Casimir bounds for a Heisenberg magnet in a field on an infinite decorated chain of three sites per cell

Site i has spin sᵢ and spin vector Sᵢ (ħ = 1). H is the sum of h over all shifts of the site numbers by multiples of 3. Enclose the ground-state energy per cell, e₀, for
  h = 2S₁·S₂ + S₁·S₃ + 3S₁·S₄ + 2S₂·S₃ + S₂·S₅ + 3S₃·S₄ − 11(S₁ᶻ + S₂ᶻ + S₃ᶻ), with all spins 1

Bounds are rounded outwards (lower ones down, upper ones up). Percentages come from the rounded numbers as printed.

Giving each term its own lowest eigenvalue, e₀ ≥ −57. Larger blocks can do better, and the addition of angular momenta solves some of them. Translates of a term count as the same term.

If the spins of two groups of sites add up to p ≥ q, the scalar product of their spin vectors is at least −q(p + 1). Two groups of sites whose spins add up to p and q have, at total spin S, a scalar product of at least [S(S+1) − p(p+1) − q(q+1)]/2. When a block's field μ equals one of its allowed values of S, S(S+1)/2 − μS is least there. Allowing single bonds to take shares of the field, write h as the sum of the left sides in
  (5/2)S₄·S₁ ≥ −(5/2)·1·2 = −5
  (1/2)[S₄·S₁ − (S₁ + S₄)ᶻ] ≥ (1/2)[(2 − 2·2)/2 − 1] = −1
  S₄·S₃ − (S₃ + S₄)ᶻ ≥ (2 − 2·2)/2 − 1 = −2
  2[S₄·S₃ − 2(S₃ + S₄)ᶻ] ≥ 2[(6 − 2·2)/2 − 4] = −6
  S₁·S₂ − (S₁ + S₂)ᶻ ≥ −2
  S₁·S₂ − 2(S₁ + S₂)ᶻ ≥ (6 − 2·2)/2 − 4 = −3
  S₁·S₃ − 2(S₁ + S₃)ᶻ ≥ −3
  S₅·S₂ − 2(S₂ + S₅)ᶻ ≥ −3
  2[S₂·S₃ − 2(S₂ + S₃)ᶻ] ≥ −6
The shared terms add up: 5/2 + 1/2 = 3 for S₁·S₄; −(1/2)·2 − 1 − 2·2 − 1 − 1·2 − 1·2 = −11 for S₁ᶻ; 1 + 2 = 3 for S₃·S₄; −1 − 2·2 − 1·2 − 2·2 = −11 for S₃ᶻ; 1 + 1 = 2 for S₁·S₂; −1 − 1·2 − 1·4 − 2·2 = −11 for S₂ᶻ. So e₀ ≥ −31.

Allowing stars (a site with some of its neighbours), write h as the sum of the left sides in
  (19/7)[S₄·S₁ − (S₁ + S₄)ᶻ] ≥ (19/7)[(2 − 2·2)/2 − 1] = −38/7
  (1/7)[S₄·S₃ − (S₃ + S₄)ᶻ] ≥ (1/7)[(2 − 2·2)/2 − 1] = −2/7
  (11/14)[S₅·S₂ − 2(S₂ + S₅)ᶻ] ≥ (11/14)[(6 − 2·2)/2 − 4] = −33/14
  (2/7)[S₂·S₃ − (S₂ + S₃)ᶻ] ≥ (2/7)[(2 − 2·2)/2 − 1] = −4/7
  (3/2)[S₂·S₃ − 2(S₂ + S₃)ᶻ] ≥ (3/2)[(6 − 2·2)/2 − 4] = −9/2
  (13/7)[S₄·(S₃ + S₅) − 2(S₃ + S₄ + S₅)ᶻ] ≥ (13/7)[(6 − 2 − 6)/2 − 4] = −65/7
  (6/7)[S₄·(S₃ + S₆) − 2(S₃ + S₄ + S₆)ᶻ] ≥ (6/7)[(6 − 2 − 6)/2 − 4] = −30/7
  (1/7)S₄·(S₁ + S₃ + S₅ + S₆ + S₇) ≥ −(1/7)·1·6 = −6/7
  (3/14)[S₅·(S₂ + S₆) − 2(S₂ + S₅ + S₆)ᶻ] ≥ (3/14)[(6 − 2 − 6)/2 − 4] = −15/14
Here 19/7 + (1/7)·2 = 3 for S₁·S₄; −(19/7)·2 − 1/7 − (13/7)·2 − (6/7)·2 = −11 for S₁ᶻ; 1/7 + 13/7 + 6/7 + 1/7 = 3 for S₃·S₄; −1/7 − 2/7 − (3/2)·2 − (13/7)·2 − (6/7)·4 − (3/14)·2 = −11 for S₃ᶻ; 11/14 + 3/14 = 1 for S₂·S₅; −(11/14)·4 − 2/7 − (3/2)·2 − (13/7)·2 − (3/14)·4 = −11 for S₂ᶻ; 2/7 + 3/2 + 3/14 = 2 for S₂·S₃; 13/7 + 1/7 = 2 for S₁·S₂; 6/7 + 1/7 = 1 for S₁·S₃. So e₀ ≥ −401/14 ≥ −28.6429.

Over all pairs of a group with total spin S, Σ Sᵢ·Sⱼ = [S(S+1) − Σ sᵢ(sᵢ+1)]/2. Allowing fully connected groups, write h as the sum of the left sides in
  (1/4)(−S₃ᶻ) ≥ −1/4
  (5/4)[S₄·S₁ − (S₁ + S₄)ᶻ] ≥ (5/4)[(2 − 2·2)/2 − 1] = −5/2
  S₂·S₃ − 2(S₂ + S₃)ᶻ ≥ −3
  (1/4)[S₄·(S₁ + S₃) − 2(S₁ + S₃ + S₄)ᶻ] ≥ (1/4)[(6 − 2 − 6)/2 − 4] = −5/4
  (7/4)[S₄·(S₃ + S₅) − 2(S₃ + S₄ + S₅)ᶻ] ≥ (7/4)[(6 − 2 − 6)/2 − 4] = −35/4
  (1/4)S₄·(S₁ + S₅ + S₇) ≥ −(1/4)·1·4 = −1
  (1/4)[S₅·(S₂ + S₆) − 2(S₂ + S₅ + S₆)ᶻ] ≥ −5/4
  (3/4)[S₅·(S₂ + S₆) − 3(S₂ + S₅ + S₆)ᶻ] ≥ (3/4)[(12 − 2 − 6)/2 − 9] = −21/4
  S₁·S₃ + S₁·S₄ + S₃·S₄ − 2(S₁ + S₃ + S₄)ᶻ ≥ (6 − 3·2)/2 − 4 = −4
Here −1/4 − 1·2 − (1/4)·2 − (7/4)·2 − (1/4)·2 − (3/4)·3 − 1·2 = −11 for S₃ᶻ; 5/4 + 1/4 + (1/4)·2 + 1 = 3 for S₁·S₄; −(5/4)·2 − (1/4)·4 − (7/4)·2 − 1·4 = −11 for S₁ᶻ; 1 + 1/4 + 3/4 = 2 for S₂·S₃; −1·2 − (7/4)·2 − (1/4)·4 − (3/4)·6 = −11 for S₂ᶻ; 1/4 + 7/4 + 1 = 3 for S₃·S₄; 7/4 + 1/4 = 2 for S₁·S₂; 1/4 + 3/4 = 1 for S₂·S₅. So e₀ ≥ −109/4 = −27.25.

Allowing bipartite blocks (two groups with every bond between them), write h as the sum of the left sides in
  (1/2)(−S₃ᶻ) ≥ −1/2
  (3/4)[S₄·S₁ − (S₁ + S₄)ᶻ] ≥ (3/4)[(2 − 2·2)/2 − 1] = −3/2
  S₂·S₃ − 2(S₂ + S₃)ᶻ ≥ −3
  (1/4)[S₄·(S₁ + S₃) − 2(S₁ + S₃ + S₄)ᶻ] ≥ −5/4
  (3/8)S₄·(S₁ + S₇) ≥ −(3/8)·1·3 = −9/8
  (3/2)[S₄·(S₃ + S₅) − 2(S₃ + S₄ + S₅)ᶻ] ≥ (3/2)[(6 − 2 − 6)/2 − 4] = −15/2
  (3/4)[S₅·(S₂ + S₆) − 3(S₂ + S₅ + S₆)ᶻ] ≥ −21/4
  S₁·S₃ + S₁·S₄ + S₃·S₄ − 2(S₁ + S₃ + S₄)ᶻ ≥ −4
  (1/4)[(S₂ + S₄)·(S₁ + S₃ + S₅) − 3(S₁ + S₂ + S₃ + S₄ + S₅)ᶻ] ≥ (1/4)[(12 − 6 − 12)/2 − 9] = −3
Here −1/2 − 1·2 − (1/4)·2 − (3/2)·2 − (3/4)·3 − 1·2 − (1/4)·3 = −11 for S₃ᶻ; 3/4 + 1/4 + (3/8)·2 + 1 + 1/4 = 3 for S₁·S₄; −(3/4)·2 − (1/4)·4 − (3/2)·2 − 1·4 − (1/4)·6 = −11 for S₁ᶻ; 1 + 3/4 + 1/4 = 2 for S₂·S₃; −1·2 − (3/2)·2 − (3/4)·6 − (1/4)·6 = −11 for S₂ᶻ; 1/4 + 3/2 + 1 + 1/4 = 3 for S₃·S₄; 3/2 + (1/4)·2 = 2 for S₁·S₂; 3/4 + 1/4 = 1 for S₂·S₅. So e₀ ≥ −217/8 = −27.125.

For an upper bound, take the state, repeated every six sites, with
  S₄ and S₃ + S₅ + S₇ (spin 3) coupled to spin 2 up, with scalar product −4 and ⟨S₃ᶻ⟩ = ⟨S₅ᶻ⟩ = ⟨S₇ᶻ⟩ = 8/9, ⟨S₄ᶻ⟩ = −2/3
  S₆ᶻ = S₈ᶻ = 1
In a group of sites at its largest spin p, Sᵢ acts as sᵢ/p times the group's spin, and an inner bond gives sᵢsⱼ. The moments follow from a rule: if spins p and q are coupled to total spin S with Sᶻ = S, the first has the mean z component [S(S+1) + p(p+1) − q(q+1)]/(2S + 2). A bond between separate factors of the state gives ⟨Sᵢᶻ⟩⟨Sⱼᶻ⟩. Two cells give e₀ ≤ [2·(8/9) + (8/9)·(8/9) + 3·(8/9)·(−2/3) + 2·(8/9) + 8/9 + 3·(−4/3) + 2·(−4/3) − 2/3 + 3·(−4/3) + 2·(8/9) + 8/9 + 3·(8/9) − 11·4]/2 = −1885/81 ≤ −23.2716.

Hence −27.125 ≤ e₀ ≤ −23.2716, a gap of 17% of the trial energy's depth below the spectrum's mean (at 0).